An exciton moving across a magnetic field

An electron and a hole with mass ratio m_h/m_e = 4 have pseudomomentum K = 4 across a field B = 2, which puts their guiding centres K/B = 2 apart. In units with reduced mass and Coulomb coupling 1, their relative motion has H = ½(p + A)² + 0.32(x − 2)² + 0.32y² − 1/r, with A = (−0.6y, 0.6x, 0). Enclose E, the lowest level with even parity under z → −z, in the 3D continuum.

Bounds, including intermediate ones, are rounded outwards (lower ones down, upper ones up). Gaps and percentages come from the printed numbers.

Expanded, H = H₀ − 1/r with H₀ = ½p² + ½ρ² − 1.28x + 0.6L_z + 1.28, where ρ² = x² + y². Its normal modes have Ω⁴ − 2.72Ω² + 0.4096 = 0, or Ω = 0.4 and 1.6, and motion along z is free. So its spectrum in the sector starts at E₀ = 1.

By the diamagnetic inequality, 0.365(p + A)² − 1/r ≥ −0.5/0.73. The rest of H is at least 0.4461, so E ≥ −0.2389. Giving 0.17p² to the attraction puts its level n = 1 at −0.5/0.34. Then H₀ − 0.17p² has Ω⁴ − 2.04Ω² + 0.09 = 0, or Ω = 0.21240 and 1.4124; and a classical minimum of −0.52224, so it's at least 0.2901. Together, E ≥ −1.1805. From above, the trial function e^(−λr) with nℓ, m = 1s, 0 has ⟨H⟩ = 0.5λ² − λ + 1.28 + 1/λ², and λ = 1.5 gives E ≤ 1.3495.

To prove E ≥ ε, show that H − ε has no negative eigenvalue. For a share t of the kinetic energy, write H − ε = [t(p² + λ²)/2 − 1/r] + W. The bracket is diagonal in the Sturmians, which are Coulomb functions with the common exponent λ and ⟨1/r⟩ = 1. Its entries are tλn − 1, with n = radial nodes + ℓ + 1, so only the first few are negative. If W ≥ 0, then W ≥ WP(PWP)⁻¹PW for any projector P (Aronszajn), and with P on a few Sturmians that leaves a finite matrix. For one function φ, with w = ⟨s, Wφ⟩ on each Sturmian s, the determinant changes sign, so that one negative eigenvalue is lifted, if ⟨φ, Wφ⟩ + Σw²/(tλn − 1) < 0. Sturmians left out of a table have w = 0.

Take t = 0.25, λ = 2.2 and ε = −0.04. Then H₀ − 0.125p² has Ω⁴ − 2.22Ω² + 0.1521 = 0, or Ω = 0.266025 and 1.46603; and a classical minimum of −96/325, so it's at least 0.57064. That is at least ε + tλ²/2 = 0.565, so W ≥ 0. For the single Sturmian φ with nℓ, m = 1s, 0, which L_z annihilates,
  Wφ = [1.65/r − 1.1 + ½ρ² − 1.28x]φ.
The table has each operator's element between s and φ at λ = 1. By scaling, w is their sum with the weights −1.1/2.2 = −0.5, 0.5/2.2³ ≈ 0.046957 and −1.28/2.2² ≈ −0.26446, plus 1.65 for s = φ.
s (nℓ, m) | overlap | ρ² | x | w | tλn − 1 | w²/(tλn − 1)
1s, 0 | 1 | 2 | 0 | 1.244 | −0.45 | −3.439
2s, 0 | −√2/2 | −3√2 | 0 | 0.1543 | 0.1 | 0.2381
2p, 1 | 0 | 0 | −1 | 0.2645 | 0.1 | 0.6996
2p, −1 | 0 | 0 | 1 | −0.2645 | 0.1 | 0.6996
3s, 0 | 0 | 2√3 | 0 | 0.1627 | 0.65 | 0.04073
3p, 1 | 0 | 0 | 1/2 | −0.1322 | 0.65 | 0.02689
3p, −1 | 0 | 0 | −1/2 | 0.1322 | 0.65 | 0.02689
3d, 0 | 0 | −√6 | 0 | −0.1150 | 0.65 | 0.02035
4s, 0 | 0 | −1 | 0 | −0.04696 | 1.2 | 0.0018
4d, 0 | 0 | 1 | 0 | 0.04696 | 1.2 | 0.0018
The last column and ⟨φ, Wφ⟩ = 1.244 add up to −0.44 < 0. That lifts the bracket's only negative entry, so E ≥ −0.04.

Now P takes all Sturmians with n ≤ N. The upper bound is Rayleigh–Ritz's in the same shells, with its own λ, and both are checked in interval arithmetic.
N | functions | λ | t | lower | upper | gap/binding | seconds, given λ
1 | 1 | 2.2 | 0.25 | −0.04 | 1.35 | 3.2 | 0.01
2 | 4 | 2.1 | 0.19 | 0.27 | 0.91 | 1.5 | 0.01
3 | 10 | 2.5 | 0.13 | 0.40 | 0.77 | 0.85 | 0.02
5 | 35 | 3 | 0.084 | 0.506 | 0.642 | 0.31 | 0.02
7 | 84 | 3 | 0.078 | 0.542 | 0.590 | 0.11 | 0.04
10 | 220 | 3 | 0.075 | 0.5594 | 0.5694 | 0.023 | 0.2
14 | 560 | 3 | 0.074 | 0.5639 | 0.5653 | 0.0032 | 1
The binding energy obeys 0.4347 ≤ E₀ − E ≤ 0.4361, and relative gaps use its lower end. The earlier lower bounds fall short of the best upper one by 185% (diamagnetic inequality), 402% (shared kinetic energy) and 139% (one-function projection).

Perturbation theory from −1/2 adds 2.28 at first order, and −43/12 (ℓ = 0), −3.6864 (ℓ = 1) and −5/6 (ℓ = 2) at second order. Its total, −6.32, is below the best lower bound by 1580% of the binding energy.

Keeping only the lowest angular momenta, at N = 10 and the same λ, with t searched afresh:
max ℓ | its weight in ψ at N = 14 (uncertified) | lower | upper
0 | 0.2680 | −0.09 | 1.29
1 | 0.2889 | 0.29 | 0.86
2 | 0.1922 | 0.44 | 0.73
3 | 0.1208 | 0.498 | 0.660
4 | 0.0665 | 0.532 | 0.619

The best Ritz function's moments (uncertified), with the first trial's in brackets, are ⟨1/r⟩ ≈ 0.619 (1.50), ⟨x²⟩ ≈ 2.96 (0.444), ⟨y²⟩ ≈ 0.435 (0.444), ⟨z²⟩ ≈ 1.74 (0.444), ⟨x⟩ ≈ 1.53 (0) and ⟨L_z⟩ ≈ −1.43 (0).

Varying m_h/m_e, which leaves E₀ the same:
m_h/m_e | binding at least | at most
1.25 | 0.4101 | 0.4115
2 | 0.4140 | 0.4164
4 | 0.4347 | 0.4361
5 | 0.4479 | 0.4512